Raising a lower bound with dressed operators: 8 electrons in 7 orbitals of the triplet [N]=C[NH] with its N1–C bond stretched to 2.10 Å

The triplet CH₂N₂ (SMILES [N]=C[NH], with its heavy atoms numbered from the left), with its N1–C bond stretched from 1.27 to 2.10 Å. It lies in the xy plane. Bond lengths in Å: C–H4 1.10. We keep 8 electrons in 7 atom-centred combinations of ROHF/cc-pVDZ orbitals of the triplet, and freeze the other 14. They are 1 = s(N1), 2 = sp(C→H4), 3 = s(H4), 4 = p(N1→C), 5 = sp(C→N1), 6 = p(N1), 7 = pz(N1).

Let a_p and b_p remove an up and a down electron from orbital p, and E_pq = a_p†a_q + b_p†b_q. Then H = Σ h_pq E_pq + ½ Σ (pq|rs) (E_pq E_rs − δ_qr E_ps) is defined by these rounded integrals, with h_pq = h_qp and (pq|rs) = (qp|rs) = (rs|pq). Any others are set to zero. That can drop small repulsion integrals, apart from their mean field, which we add to h. With that and the rounding, this H is only a model of the active space. Energies are in millihartree.
h11 = −4088, h22 = −2824, h33 = −2163, h44 = −3754, h55 = −2851, h66 = −3674, h77 = −3666, h12 = 1, h13 = −8, h14 = −231, h15 = −74, h16 = 15, h23 = −421, h24 = 19, h25 = −216, h26 = 11, h34 = −29, h35 = 15, h36 = 7, h45 = −128, h46 = 9, h56 = 6
(11|11) = 708, (11|22) = 222, (11|33) = 175, (11|44) = 643, (11|55) = 276, (11|66) = 668, (11|77) = 666, (22|22) = 836, (22|33) = 504, (22|44) = 268, (22|55) = 585, (22|66) = 234, (22|77) = 233, (33|33) = 795, (33|44) = 199, (33|55) = 344, (33|66) = 183, (33|77) = 181, (44|44) = 713, (44|55) = 344, (44|66) = 629, (44|77) = 628, (55|55) = 678, (55|66) = 290, (55|77) = 291, (66|66) = 703, (66|77) = 630, (77|77) = 699
(14|14) = 113, (15|15) = 2, (16|16) = 133, (17|17) = 133, (23|23) = 14, (25|25) = 54, (35|35) = 10, (45|45) = 9, (46|46) = 40, (47|47) = 40, (67|67) = 35
(11|14) = −37, (11|15) = 10, (11|24) = −9, (11|25) = 17, (11|34) = 3, (11|35) = 9, (11|36) = −4, (11|45) = −12, (22|13) = −3, (22|14) = 36, (22|15) = −16, (22|16) = −6, (22|23) = 9, (22|25) = −8, (22|26) = 10, (22|34) = −2, (22|35) = −5, (22|45) = −13, (22|46) = −4, (22|56) = −5, (33|13) = −4, (33|14) = 20, (33|15) = −7, (33|16) = −8, (33|23) = 22, (33|24) = 3, (33|25) = −15, (33|26) = 5, (33|34) = −4, (33|35) = −44, (33|45) = −5, (33|46) = −4, (33|56) = −4, (44|14) = 55, (44|15) = 6, (44|23) = −2, (44|24) = −8, (44|25) = 22, (44|34) = 3, (44|35) = 12, (44|36) = −3, (44|45) = −3, (55|13) = −2, (55|14) = 53, (55|15) = −15, (55|16) = 2, (55|23) = −13, (55|25) = 22, (55|26) = 2, (55|35) = 26, (55|45) = 4, (55|46) = 2, (66|14) = 16, (66|15) = 5, (66|24) = −8, (66|25) = 18, (66|34) = 3, (66|35) = 10, (66|36) = −4, (66|45) = −7, (77|14) = 16, (77|15) = 5, (77|24) = −8, (77|25) = 18, (77|34) = 3, (77|35) = 10, (77|36) = −3, (77|45) = −7
(12|14) = −2, (12|25) = −3, (14|15) = −7, (14|25) = 5, (14|26) = −2, (14|35) = 2, (14|45) = 10, (15|45) = 2, (16|24) = −2, (16|25) = −5, (16|35) = 2, (16|46) = 23, (17|47) = 23, (23|35) = −5, (24|25) = −5, (25|26) = −2, (25|45) = 5, (25|46) = −4, (25|56) = −2

E₀ is the lowest energy of this finite-basis H for 8 electrons with total spin 1. ⟨H⟩ is linear in the moments γ_pq = ⟨E_pq⟩ and Γ(pq|rs) = ⟨E_pq E_rs⟩ − δ_qr γ_ps, the spin-free one- and two-electron reduced density matrices (RDMs). As H is real, we can take the state to be real, with γ_pq = γ_qp and Γ(pq|rs) = Γ(rs|pq) = Γ(qp|sr). Minimizing ⟨H⟩ over all values of the moments that meet a chosen set of necessary conditions is a semidefinite program, and gives a lower bound (the variational 2-RDM method, or bootstrap).

Our operators are the excitations E_pq, the triplet excitations M_pq = √6 b_p†a_q, the singlet pairs S_pq = b_q a_p + b_p a_q, the triplet pairs T_pq = √6 a_q a_p, the hole pairs S† and T†, and c_p = √2 a_p and c†. The square roots only clear fractions. Averaging a state over all directions of its spin leaves γ and Γ unchanged, so we always do so, for trial states too. Then γ and Γ determine the averages of our operators' products. Normal ordering gives
⟨M_pq†M_rs⟩ = 3δ_pr γ_qs − Γ(qp|rs) − 2Γ(qs|rp)
⟨S_pq†S_rs⟩ = Γ(pr|qs) + Γ(ps|qr)
⟨c_p†c_q⟩ = γ_pq
For holes, add 2δ_pq w_rs + 2δ_rs w_pq − δ_ps w_rq − δ_rq w_ps to each Γ(pq|rs), where w = δ − γ.

The N-representability conditions that we impose are:
- Sum rules, two for the number of electrons and one for the total spin: Σ γ_pp = 8, Σ_r Γ(pq|rr) = 7γ_pq and Σ Γ(pq|qp) = −20.
- Box bounds: 0 ≤ γ_pp ≤ 2, 0 ≤ Γ(pp|qq) ≤ 4, and any other γ is within ±1 and Γ within ±2.
- ⟨A†A⟩ ≥ 0 for each single operator A above.
- The square O†O has ⟨O†O⟩ ≥ 0 for every real combination O of the operators in a chosen basis, so that their moment matrix ⟨A†B⟩ is positive semidefinite. It has a block for each type of operator, and the constant 1 counts as type E. Complete blocks give the P (S, T), Q (S†, T†) and G (E, M) conditions.

This H is small enough to diagonalize, so we do that first. To make a trial state, we take the main kets of the exact lowest state, and optimize and round their amplitudes. This trial state, which we don't normalize, gives an upper bound. In its kets, pq creates the singlet pair a_p†b_q† + a_q†b_p†, pp creates a_p†b_p†, and a lone p creates a_p†.
ψ = 100|11 23 45 6 7⟩ + 99|11 22 45 6 7⟩ + 70|11 33 45 6 7⟩ + 61|11 22 44 6 7⟩ + 56|11 23 44 6 7⟩ + 48|11 23 55 6 7⟩ + 44|11 22 55 6 7⟩ + 37|11 33 55 6 7⟩ + 35|11 33 44 6 7⟩ − 25|11 22 34 6 7⟩ + 15|11 24 33 6 7⟩ + 13|11 22 46 5 7⟩ − 13|11 22 47 5 6⟩ + 13|11 23 46 5 7⟩ − 13|11 23 47 5 6⟩ − 10|11 22 35 6 7⟩ − 10|11 33 47 5 6⟩ + 9|11 33 46 5 7⟩ + 7|11 25 33 6 7⟩ − 5|11 34 55 6 7⟩ − 5|15 23 44 6 7⟩ − 5|15 33 44 6 7⟩ + 4|11 22 47 3 6⟩ − 4|22 44 55 6 7⟩ − 4|23 44 55 6 7⟩ − 4|33 44 55 6 7⟩ + 3|11 22 44 3 7⟩ + 3|11 22 45 3 7⟩ − 3|11 22 46 3 7⟩ − 3|11 33 47 2 6⟩ − 3|11 44 55 6 7⟩ − 3|12 33 44 6 7⟩ + 3|13 22 44 6 7⟩ − 3|14 22 55 6 7⟩ − 3|15 22 44 6 7⟩ − 2|11 24 55 6 7⟩ − 2|11 33 45 2 7⟩ + 2|11 35 44 6 7⟩ − 2|12 33 45 6 7⟩ + 2|13 22 45 6 7⟩ − 2|14 23 55 6 7⟩
Its energy is U ≈ −16984.765, and its correlation energy, counted from the determinant of its most occupied natural orbitals, is 70. The orbitals hold 1.99, 1.16, 0.86, 1.04, 0.94, 1.00 and 1.00 electrons, each rounded separately. By the gap we mean U minus the lower bound, and by a gain or loss a rise or fall of the lower bound. We also solve with complete blocks beforehand, and use that bound and E₀ to judge our progress and decide when to stop.

We start with these operators in the basis:
Complete blocks: E, S, T†
The bound is then −17110.5.

The solver's cost grows with the size of the moment matrix, so here we add dressed operators: fixed combinations of up to 6 terms, each of which takes only one row. To find candidates, we take the matrix that each block would have if it were complete, as 1 − θ times its value at the minimizer plus θ times its value in ψ. We search it for small submatrices with a negative eigenvalue, and round the lowest eigenvectors of the most promising. There are three ways to use each: imposing only its own square, adding it to the basis as one operator, so that it can mix with the others in its block, and adding each of its terms separately. Each way includes the one before. At each step we try each candidate as one operator, and keep the one that gains most. Afterwards we compare the three ways for the winner and a random sample of the others. Choices are made before rounding, and ties or very near ties are broken arbitrarily. Gains, losses and computed bounds follow from the rounded gaps, so a very small gain or loss shows as zero. Moments, matrix entries, weights and other diagnostics are each rounded from unrounded values, so they can disagree in the last digits, or show as zero when small. Numbers are computed in floating point unless they are called proved. Proved bounds are rounded outwards, and the windows between them come from the printed numbers, as do percentages. By the minimizer we mean the optimal moments, taken near their analytic centre if they aren't unique.

The dual solution is a certificate: it writes ⟨H⟩ as the bound plus nonnegative terms, such as weighted squares. A term's slack is its value in ψ, so the slacks add up to the gap and show where the bound, or ψ, falls short. In a tight certificate, an operator's square can therefore have a large weight only if the operator nearly annihilates ψ. A certificate's split into squares isn't unique, so squares that we quote in different places can come from different splits. If a square averages to −v at the minimizer, forcing it up to zero should raise the bound by about kv²/2, where k is its stiffness. A new operator often gains more than that, since it allows other squares too. One extra solve gives the stiffness of every square: 1/k = gᵀ(∇²Φ)⁻¹g, where g is the gradient of that average with respect to the independent moments, and Φ = −μ Σ log det is the interior-point solver's barrier, summed over the blocks and scalar inequalities, at the central path's point with μ = gap/200.

Step 1. The gap is 125.7. We try 17 candidates, and show 6.
Slack in each block or other part of the certificate, leaving out any that rounds to zero: single operators 7, E 85, S 31, T† 3.
Terms with most slack, taking at most one from each block: the square of E16 + 0.3 E61 + 0.17 E46 + 0.16 + … with weight 178 has 17; the square of S44 + 0.86 S66 + 0.85 S77 + 0.61 S55 + … with weight 13 has 14; the square of T23 with weight 106 has 7.
The minimizer has Γ(16|16) = −0.28 (0.00 in ψ; coefficient 133 in ⟨H⟩) and Γ(14|14) = −0.27 (−0.02 in ψ; coefficient 113 in ⟨H⟩). For A = S11†, B = S66† and C = S44†,
⟨A†A⟩ = 4 − 4γ11 + 2Γ(11|11) = 0
⟨A†B⟩ = 2Γ(16|16) = −0.57, ⟨B†B⟩ = 4 − 4γ66 + 2Γ(66|66) = 0
⟨A†C⟩ = 2Γ(14|14) = −0.55, ⟨B†C⟩ = 2Γ(46|46) = 0.02, ⟨C†C⟩ = 4 − 4γ44 + 2Γ(44|44) = 0.32
So O = A + 0.8B + 0.5C has ⟨O†O⟩ = −1.4, against 0.08 in ψ.
θ | O | ⟨O†O⟩ | in ψ | k | kv²/2 | gain from its square | as one operator | as separate terms
0.7 | M22 + 0.9 M33 − 0.7 M23 − 0.5 M25 − 0.4 M32 | −2.3 | 0.05 | 8.7 | 23 | 38.6 | 38.6 | 43.4
0 | S11† + 0.6 S66† + 0.6 S77† + 0.4 S44† | −1.7 | 0.04 | 48 | 69 | 51.5 | 51.5 | 51.7
0 | S11† + 0.8 S66† + 0.5 S44† | −1.4 | 0.08 | 33 | 32 | 29.9 | 29.9 | 30.0
0 | T23 + 0.7 T35 − 0.3 T34 | −1.0 | 0.09 | 32 | 16 | 23.8 | 23.8 | 36.5
0.7 | T23 + 0.4 T35 | −0.57 | 0.041 | 130 | 21 | 27.7 | 27.7 | 32.3
0.7 | c3 − 0.9 c2 + 0.5 c5 − 0.2 c4 | −0.32 | 0.058 | 340 | 17 | 20.2 | 20.2 | 22.1
We keep S11† + 0.6 S66† + 0.6 S77† + 0.4 S44†. Since S11† puts an electron into the nearly full s(N1), it nearly annihilates ψ, and its square averages to only 0.0034 there.

Step 2. The gap is 74.2. We try 17 candidates, and show 6.
The off-diagonal moments that lower the minimizer's energy most, relative to ψ, are γ25 = 0.28 (0.11 in ψ; coefficient −432 in ⟨H⟩), γ14 = 0.07 (0.03 in ψ; coefficient −462 in ⟨H⟩) and Γ(14|14) = −0.11 (−0.02 in ψ; coefficient 113 in ⟨H⟩).
The minimizer has γ35 = −0.30 (−0.09 in ψ; coefficient 30 in ⟨H⟩), γ25 = 0.28 (0.11 in ψ; coefficient −432 in ⟨H⟩), γ22 = 1.13, γ23 = 0.95, γ33 = 0.87 and γ55 = 0.99. For O = c3 − 0.9 c2 + 0.5 c5,
⟨O†O⟩ = γ33 + 0.81γ22 + 0.25γ55 − 1.8γ23 + γ35 − 0.9γ25 = 0.87 + 0.92 + 0.25 − 1.71 − 0.30 − 0.25 = −0.22, against 0.12 in ψ.
θ | O | ⟨O†O⟩ | in ψ | k | kv²/2 | gain from its square | as one operator | as separate terms
0 | M22 + 0.9 M33 − 0.8 M23 − 0.7 M25 − 0.4 M32 | −2.4 | 0.18 | 5.7 | 16 | 27.5 | 27.5 | 41.2
0 | M23 − 0.6 M22 + 0.4 M25 | −0.84 | 0.11 | 47 | 17 | 22.1 | 22.1 | 37.6
0.7 | M23 − 0.7 M22 + 0.2 M25 | −0.76 | 0.010 | 72 | 21 | 37.0 | 37.0 | 37.6
0 | S55† + 0.8 S22† + 0.8 S23† + 0.7 S44† + 0.7 S45† + 0.6 S33† | −1.4 | 0.35 | 8.0 | 7.8 | 6.4 | 6.5 | 23.7
0 | S44† + 0.9 S45† + 0.9 S55† | −0.69 | 0.11 | 12 | 2.9 | 3.0 | 3.0 | 3.4
0 | c3 − 0.9 c2 + 0.5 c5 | −0.22 | 0.12 | 400 | 10 | 10.8 | 10.8 | 16.3
We keep M23 − 0.7 M22 + 0.2 M25. The operator M22 − 1.2 M23 takes an electron from the antibonding combination of sp(C→H4) and s(H4), φ2 − 1.2φ3 (where φ_p is orbital p), which holds only 0.04 electrons. So its square averages to only 0.10 in ψ, against 1.7 for M22 alone.

Step 3. The gap is 37.2. We try 14 candidates, and show 5.
Off the diagonal, the energy is lowered most by Γ(14|14) = −0.09 (−0.02 in ψ; coefficient 113 in ⟨H⟩), γ14 = 0.044 (0.034 in ψ; coefficient −462 in ⟨H⟩) and γ15 = 0.025 (−0.004 in ψ; coefficient −148 in ⟨H⟩).
The minimizer has Γ(45|54) = 0.78 (0.65 in ψ; coefficient 9 in ⟨H⟩), Γ(45|55) = 0.338 (0.38 in ψ; coefficient 8 in ⟨H⟩), Γ(44|45) = 0.39 (0.45 in ψ; coefficient −6 in ⟨H⟩), γ44 = 1.02, γ45 = 0.826, γ55 = 0.97, Γ(44|44) = 0.25, Γ(44|55) = 0.78 and Γ(55|55) = 0.22. For O = M55 − 0.9 M54 + 0.5 M44,
⟨O†O⟩ = [3γ55 − 3Γ(55|55)] + 0.81[3γ44 − 2Γ(44|55) − Γ(45|54)] + 0.25[3γ44 − 3Γ(44|44)] − 1.8[3γ45 − 3Γ(45|55)] − [Γ(44|55) + 2Γ(45|54)] + 2.7Γ(44|45) = 2.25 + 0.58 + 0.58 − 2.64 − 2.34 + 1.05 = −0.52, against 0.26 in ψ.
θ | O | ⟨O†O⟩ | in ψ | k | kv²/2 | gain from its square | as one operator | as separate terms
0 | M55 − 0.9 M54 + 0.5 M44 | −0.52 | 0.26 | 14 | 1.9 | 2.7 | 4.4 | 4.9
0.7 | M45 − 0.8 M44 + 0.7 M32 − 0.7 M33 − 0.5 M54 + 0.1 M66 | −1.0 | 0.15 | 8.5 | 4.3 | 5.2 | 5.8 | 6.6
0.7 | M32 − M33 + 0.9 M45 − 0.5 M44 − 0.2 M35 | −0.79 | 0.091 | 10 | 3.1 | 4.1 | 4.5 | 6.6
0.7 | T23 + 0.3 T35 − 0.1 T24 − 0.1 T36 + 0.03 T13 | −0.095 | 0.012 | 440 | 2.0 | 3.4 | 3.4 | 3.8
0.7 | T23 + 0.2 T35 | −0.050 | 0.0057 | 650 | 0.8 | 1.1 | 1.1 | 1.3
We keep M45 − 0.8 M44 + 0.7 M32 − 0.7 M33 − 0.5 M54 + 0.1 M66. The operator M33 − 0.9 M32 takes an electron from the antibonding combination of s(H4) and sp(C→H4), φ3 − 0.9φ2, which holds only 0.04 electrons. So its square averages to only 0.11 in ψ, against 1.7 for M33 alone.

Step 4. The gap is 31.4. We try 12 candidates, and show 6.
Terms with most slack: the square of E55 + 0.81 E22 + 0.59 E14 − 1.87 + … with weight 130 has 3.2; the square of S11† + 0.6 S66† + 0.6 S77† + 0.4 S44† with weight 52 has 2.3; the square of M45 − 0.8 M44 + 0.7 M32 − 0.7 M33 + … with weight 14 has 2.2.
The minimizer has γ15 = 0.035 (0.00 in ψ; coefficient −148 in ⟨H⟩), γ11 = 1.965 (1.995 in ψ), γ55 = 0.961, Γ(11|11) = 1.965, Γ(11|15) = −0.007, Γ(11|55) = 1.89 and Γ(15|51) = −0.91. For O = M11 − M15,
⟨O†O⟩ = [3γ11 − 3Γ(11|11)] + [3γ55 − 2Γ(11|55) − Γ(15|51)] − 2[3γ15 − 3Γ(11|15)] = 0.00 + 0.01 − 0.25 = −0.24, against 0.006 in ψ.
θ | O | ⟨O†O⟩ | in ψ | k | kv²/2 | gain from its square | as one operator | as separate terms
0 | M11 − M15 | −0.24 | 0.006 | 15 | 0.4 | 0.5 | 1.4 | 1.5
0 | S77† + 0.8 S15† | −0.20 | 0.003 | 30 | 0.6 | 0.8 | 1.1 | 2.5
0 | T24 + T45 − 0.7 T23 − 0.7 T34 − 0.5 T25 − 0.1 T46 | −0.23 | 0.13 | 12 | 0.3 | 0.5 | 0.5 | 0.8
0 | T23 + 0.2 T35 − 0.1 T36 | −0.040 | 0.011 | 640 | 0.5 | 0.8 | 0.8 | 1.1
0.7 | T23 + 0.3 T35 − 0.1 T24 − 0.06 T36 + 0.03 T13 | −0.057 | 0.0068 | 540 | 0.9 | 1.9 | 1.9 | 2.4
0.7 | T23 + 0.2 T35 − 0.06 T36 | −0.035 | 0.0058 | 700 | 0.4 | 0.7 | 0.7 | 1.1
We keep T23 + 0.3 T35 − 0.1 T24 − 0.06 T36 + 0.03 T13. To see why T23 and T35 go together, note that T23|11 22 34 6 7⟩ = T35|11 23 45 6 7⟩. These kets have amplitudes −25 and 100 in ψ, so they cancel in T23 + 0.25 T35. Its square averages to 0.0052 in ψ, against 0.069 for T23 alone.

Step 5. The gap is 29.46. We try 13 candidates, and show 6.
The minimizer has γ15 = 0.032 (0.00 in ψ; coefficient −148 in ⟨H⟩), γ11 = 1.966 (1.995 in ψ), γ55 = 0.950, Γ(11|11) = 1.966, Γ(11|15) = −0.005, Γ(11|55) = 1.87 and Γ(15|51) = −0.91. For O = M11 − 0.9 M15,
⟨O†O⟩ = [3γ11 − 3Γ(11|11)] + 0.81[3γ55 − 2Γ(11|55) − Γ(15|51)] − 1.8[3γ15 − 3Γ(11|15)] = 0.000 + 0.016 − 0.200 = −0.184, against 0.006 in ψ.
θ | O | ⟨O†O⟩ | in ψ | k | kv²/2 | gain from its square | as one operator | as separate terms
0 | M54 − 0.9 M15 − 0.7 M55 + 0.5 M14 − 0.1 M77 | −0.41 | 0.11 | 11 | 0.92 | 0.95 | 0.97 | 1.91
0 | M11 − 0.9 M15 | −0.18 | 0.006 | 19 | 0.31 | 0.38 | 1.06 | 1.09
0 | S15† + 0.9 S66† + 0.9 S77† + 0.8 S14† | −0.72 | 0.009 | 4.6 | 1.2 | 1.39 | 1.40 | 3.08
0 | S22† + S55† + 0.6 S23† + 0.5 S45† + 0.4 S25† | −0.39 | 0.039 | 29 | 2.2 | 2.44 | 2.48 | 3.09
0 | S23† + S33† + 0.4 S55† | −0.12 | 0.10 | 110 | 0.79 | 0.81 | 0.81 | 2.12
0 | T45 + 0.3 T24 + 0.2 T14 − 0.2 T15 − 0.2 T34 − 0.1 T25 | −0.056 | 0.081 | 87 | 0.14 | 0.18 | 0.18 | 0.66
We keep S22† + S55† + 0.6 S23† + 0.5 S45† + 0.4 S25†. The operator S23† + 1.2 S22† puts an electron into the bonding combination of s(H4) and sp(C→H4), φ3 + 1.2φ2, which already holds 1.98 electrons. So its square averages to only 0.039 in ψ, against 1.1 for S23† alone.

Step 6. The gap is 26.98. We try 9 candidates, and show 6.
Off the diagonal, the energy is lowered most by γ25 = 0.137 (0.113 in ψ; coefficient −432 in ⟨H⟩), Γ(14|14) = −0.10 (−0.02 in ψ; coefficient 113 in ⟨H⟩) and γ15 = 0.03 (0.00 in ψ; coefficient −148 in ⟨H⟩).
The minimizer has Γ(17|57) = −0.07 (0.00 in ψ; coefficient 0 in ⟨H⟩). For A = S77† and B = S15†,
⟨A†A⟩ = 4 − 4γ77 + 2Γ(77|77) = 0
⟨A†B⟩ = 2Γ(17|57) = −0.15, ⟨B†B⟩ = 2 − γ11 − γ55 + Γ(11|55) + Γ(15|51) = 0.05
So O = A + 0.8B has ⟨O†O⟩ = −0.21, against 0.003 in ψ.
θ | O | ⟨O†O⟩ | in ψ | k | kv²/2 | gain from its square | as one operator | as separate terms
0 | M11 − M15 | −0.21 | 0.006 | 16 | 0.35 | 0.36 | 1.02 | 1.03
0 | M15 − 0.7 M11 − 0.6 M54 − 0.5 M14 + 0.4 M55 | −0.34 | 0.053 | 15 | 0.87 | 0.79 | 0.86 | 1.72
0 | S15† + 0.9 S66† + 0.9 S77† + 0.8 S14† | −0.72 | 0.009 | 4.7 | 1.2 | 1.42 | 1.46 | 3.55
0 | S77† + 0.8 S15† | −0.21 | 0.003 | 32 | 0.71 | 0.78 | 1.08 | 2.35
0 | T45 + 0.2 T14 − 0.2 T15 | −0.031 | 0.087 | 210 | 0.10 | 0.18 | 0.22 | 0.25
0 | T45 + 0.2 T14 − 0.2 T15 + 0.1 T24 − 0.1 T25 | −0.039 | 0.087 | 180 | 0.14 | 0.21 | 0.23 | 0.64
We keep S15† + 0.9 S66† + 0.9 S77† + 0.8 S14†. Since S14† puts an electron into the nearly full s(N1), it nearly annihilates ψ, and its square averages to only 0.0011 there.

Step 7. The gap is 25.52. We try 12 candidates, and show 5.
The minimizer has Γ(17|57) = −0.034 (0.000 in ψ; coefficient 0 in ⟨H⟩) and γ15 = 0.026 (−0.004 in ψ; coefficient −148 in ⟨H⟩). For A = S15†, B = S11† and C = S77†,
⟨A†A⟩ = 2 − γ11 − γ55 + Γ(11|55) + Γ(15|51) = 0.04
⟨A†B⟩ = −2γ15 + 2Γ(11|15) = −0.05, ⟨B†B⟩ = 4 − 4γ11 + 2Γ(11|11) = 0.05
⟨A†C⟩ = 2Γ(17|57) = −0.07, ⟨B†C⟩ = 2Γ(17|17) = −0.06, ⟨C†C⟩ = 4 − 4γ77 + 2Γ(77|77) = 0.07
So O = A + 0.9B + 0.9C has ⟨O†O⟩ = −0.18, against 0.001 in ψ.
θ | O | ⟨O†O⟩ | in ψ | k | kv²/2 | gain from its square | as one operator | as separate terms
0 | M15 − M54 + 0.7 M55 − 0.4 M14 + 0.1 M77 | −0.34 | 0.11 | 11 | 0.64 | 0.76 | 0.98 | 1.79
0.7 | M15 − 0.7 M11 − 0.4 M14 − 0.4 M54 + 0.3 M55 + 0.1 M77 | −0.23 | 0.031 | 32 | 0.85 | 1.05 | 1.85 | 2.59
0 | S15† + 0.9 S11† + 0.9 S77† | −0.18 | 0.001 | 17 | 0.28 | 0.26 | 0.68 | 1.99
0 | S11† + 0.9 S44† + 0.3 S45† | −0.12 | 0.036 | 47 | 0.34 | 0.51 | 1.05 | 2.00
0 | T45 + 0.2 T14 − 0.2 T15 + 0.2 T24 − 0.2 T34 | −0.042 | 0.080 | 120 | 0.11 | 0.11 | 0.14 | 0.55
We keep M15 − 0.7 M11 − 0.4 M14 − 0.4 M54 + 0.3 M55 + 0.1 M77. Note that M54|11 23 44 6 7⟩ = M55|11 23 45 6 7⟩. These kets have amplitudes 56 and 100 in ψ, so they cancel in M54 − 0.56 M55. Its square averages to 0.15 in ψ, against 1.0 for M54 alone.

Step 8. The gap is 23.67. We try 12 candidates, and show 4.
Slack by part: single operators 1.1, E 13.2, M 2.0, S 1.7, S† 3.0, T 0.5, T† 2.2.
The minimizer has Γ(45|54) = 0.74 (0.65 in ψ; coefficient 9 in ⟨H⟩). For A = M44, B = M55 and C = M35,
⟨A†A⟩ = 3γ44 − 3Γ(44|44) = 2.251
⟨A†B⟩ = −Γ(44|55) − 2Γ(45|54) = −2.228, ⟨B†B⟩ = 3γ55 − 3Γ(55|55) = 2.208
⟨A†C⟩ = −2Γ(34|45) − Γ(35|44) = 0.35, ⟨B†C⟩ = −3Γ(35|55) = 0.00, ⟨C†C⟩ = 3γ55 − 2Γ(33|55) − Γ(35|53) = 1.53
So O = A + B − 0.2C has ⟨O†O⟩ = −0.076, against 0.27 in ψ.
θ | O | ⟨O†O⟩ | in ψ | k | kv²/2 | gain from its square | as one operator | as separate terms
0 | M44 + M55 − 0.2 M35 | −0.076 | 0.27 | 20 | 0.06 | 0.26 | 0.47 | 0.78
0.7 | M22 − M23 + 0.8 M32 − 0.5 M33 | −0.091 | 0.0050 | 260 | 1.1 | 1.28 | 1.47 | 1.99
0.7 | S77† + 0.7 S15† + 0.7 S23† + 0.6 S11† + 0.4 S22† + 0.4 S33† | −0.18 | 0.001 | 5.8 | 0.09 | 0.08 | 0.28 | 2.43
0 | T45 + 0.4 T35 − 0.3 T25 + 0.2 T14 − 0.2 T15 | −0.034 | 0.10 | 130 | 0.08 | 0.15 | 0.18 | 0.53
We keep M22 − M23 + 0.8 M32 − 0.5 M33. The operator M33 + 1.2 M23 puts an electron into the bonding combination of s(H4) and sp(C→H4), φ3 + 1.2φ2, which already holds 1.98 electrons. So its square averages to only 0.060 in ψ, against 1.7 for M33 alone.

Step 9. The gap is 22.20. We try 15 candidates, and show 5.
The minimizer has Γ(11|44) = 2.01 (2.08 in ψ). For A = S14† and B = S45†,
⟨A†A⟩ = 2 − γ11 − γ44 + Γ(11|44) + Γ(14|41) = 0
⟨A†B⟩ = −γ15 + Γ(14|45) + Γ(15|44) = −0.076, ⟨B†B⟩ = 2 − γ44 − γ55 + Γ(44|55) + Γ(45|54) = 1.50
So O = A + 0.05B has ⟨O†O⟩ = −0.0039, against 0.0016 in ψ.
θ | O | ⟨O†O⟩ | in ψ | k | kv²/2 | gain from its square | as one operator | as separate terms
0.7 | M11 + 0.4 M14 + 0.1 M41 + 0.1 M51 | −0.044 | 0.0053 | 140 | 0.14 | 0.29 | 0.61 | 0.93
0 | S77† + 0.7 S11† + 0.7 S15† + 0.5 S22† + 0.4 S23† | −0.16 | 0.004 | 10 | 0.13 | 0.10 | 0.37 | 1.49
0 | S17† + 0.1 S47† | −0.0049 | 0.0033 | 13000 | 0.16 | 0.24 | 0.24 | 0.26
0 | S14† + 0.05 S45† | −0.0039 | 0.0016 | 12000 | 0.09 | 0.14 | 0.82 | 1.32
0.7 | T23 + 0.25 T25 + 0.216 T34 − 0.21 T24 − 0.045 T36 + 0.03 T12 | −0.011 | 0.0041 | 2300 | 0.14 | 0.20 | 0.42 | 0.72
We keep S14† + 0.05 S45†. Note that S14†|14 23 55 6 7⟩ = S45†|11 23 45 6 7⟩. These kets have amplitudes −2 and 100 in ψ, so they cancel in S14† + 0.02 S45†. Its square averages to 0.00046 in ψ, against 0.0011 for S14† alone.

Step 10. The gap is 21.38. We try 14 candidates, and show 6.
Terms with most slack: the square of S11† + 0.52 S66† + 0.52 S77† + 0.4 S44† + … with weight 55 has 2.9; the square of E74 − 0.95 E47 − 0.57 E75 − 0.52 E57 + … with weight 16 has 1.8.
The minimizer has γ77 = 1.012 (1.000 in ψ) and Γ(17|74) = −0.037 (−0.011 in ψ; coefficient 46 in ⟨H⟩). For A = S17† and B = S47†,
⟨A†A⟩ = 2 − γ11 − γ77 + Γ(11|77) + Γ(17|71) = 0
⟨A†B⟩ = −γ14 + Γ(14|77) + Γ(17|74) = −0.037, ⟨B†B⟩ = 2 − γ44 − γ77 + Γ(44|77) + Γ(47|74) = 0.23
So O = A + 0.2B has ⟨O†O⟩ = −0.0056, against 0.010 in ψ.
θ | O | ⟨O†O⟩ | in ψ | k | kv²/2 | gain from its square | as one operator | as separate terms
0 | M44 + M55 − 0.7 M15 − 0.2 M35 − 0.2 M41 − 0.2 M51 | −0.17 | 0.29 | 10 | 0.14 | 0.33 | 0.66 | 1.41
0.7 | M11 + 0.3 M14 + 0.13 M41 + 0.1 M51 | −0.027 | 0.0046 | 210 | 0.08 | 0.12 | 0.38 | 0.75
0 | S66† + 0.6 S22† − 0.6 S55† − 0.5 S45† + 0.4 S23† − 0.2 S25† | −0.15 | 0.020 | 5.9 | 0.07 | 0.06 | 0.09 | 1.40
0 | S17† + 0.2 S47† | −0.0056 | 0.010 | 5400 | 0.08 | 0.12 | 0.12 | 0.35
0 | T45 + 0.1 T14 − 0.1 T15 | −0.014 | 0.074 | 500 | 0.05 | 0.11 | 0.17 | 0.18
0.7 | T23 + 0.24 T25 + 0.24 T34 − 0.23 T24 − 0.05 T36 + 0.04 T13 | −0.012 | 0.0039 | 2200 | 0.16 | 0.22 | 0.38 | 0.74
We keep M44 + M55 − 0.7 M15 − 0.2 M35 − 0.2 M41 − 0.2 M51. The sum M44 + M55 is √6 times the spin-lowering operator of p(N1→C) and sp(C→N1) together, whose spins largely cancel: its square averages to 0.33 in ψ, against 2.2 for M55 alone.

With 10 dressed operators, the bound is −17005.49 and the gap is 20.72. We stop here to keep the program small. The operators' squares alone would leave a gap of 23.67, and their separate terms (33 operators) would leave 14.56.
For comparison, a greedy search with up to 10 plain operators picks these, with the gap after each: T23 and T35 → 93.4; S11†, S66† and S77† → 53.3; S44† → 44.1; T34 → 40.3; T36 → 36.9; S14† → 34.2; S45† → 32.9.

Completing every block, which gives all of P, Q and G, would leave a gap of 9.92. Adding the T1 and T2 conditions as well, ⟨O†O + OO†⟩ ≥ 0 for every cubic O, would leave 2.360.

The sum-of-squares certificate for the conditions that we chose, rounded to rational numbers and verified in exact arithmetic, proves E₀ ≥ −17005.49. These are some of its main squares:
weight | operator | slack
564 | E22 + 0.61 E55 + 0.6 E33 − 2.39 + … | 1.0
342 | E33 + 0.48 E23 − 0.35 E32 − 1.24 + … | 0.5
114 | E55 + 0.46 E25 − 0.27 E52 − 1.38 + … | 0.7
37 | E44 + 0.38 E11 − 0.35 E45 − 1.68 + … | 0.2
27 | S23 − 0.82 S22 − 0.43 S55 + 0.38 S25 + … | 0.3
11 | S33 + 0.7 S35 − 0.7 S22 − 0.3 S55 + … | 0.3

With the trial state, we have proved −17005.49 ≤ E₀ ≤ −16984.76, a window of 20.73, or 30% of ψ's correlation energy. Our earlier diagonalization gave E₀ ≈ −16986.28, so the lower bound is off by 19.21 and the upper by 1.52.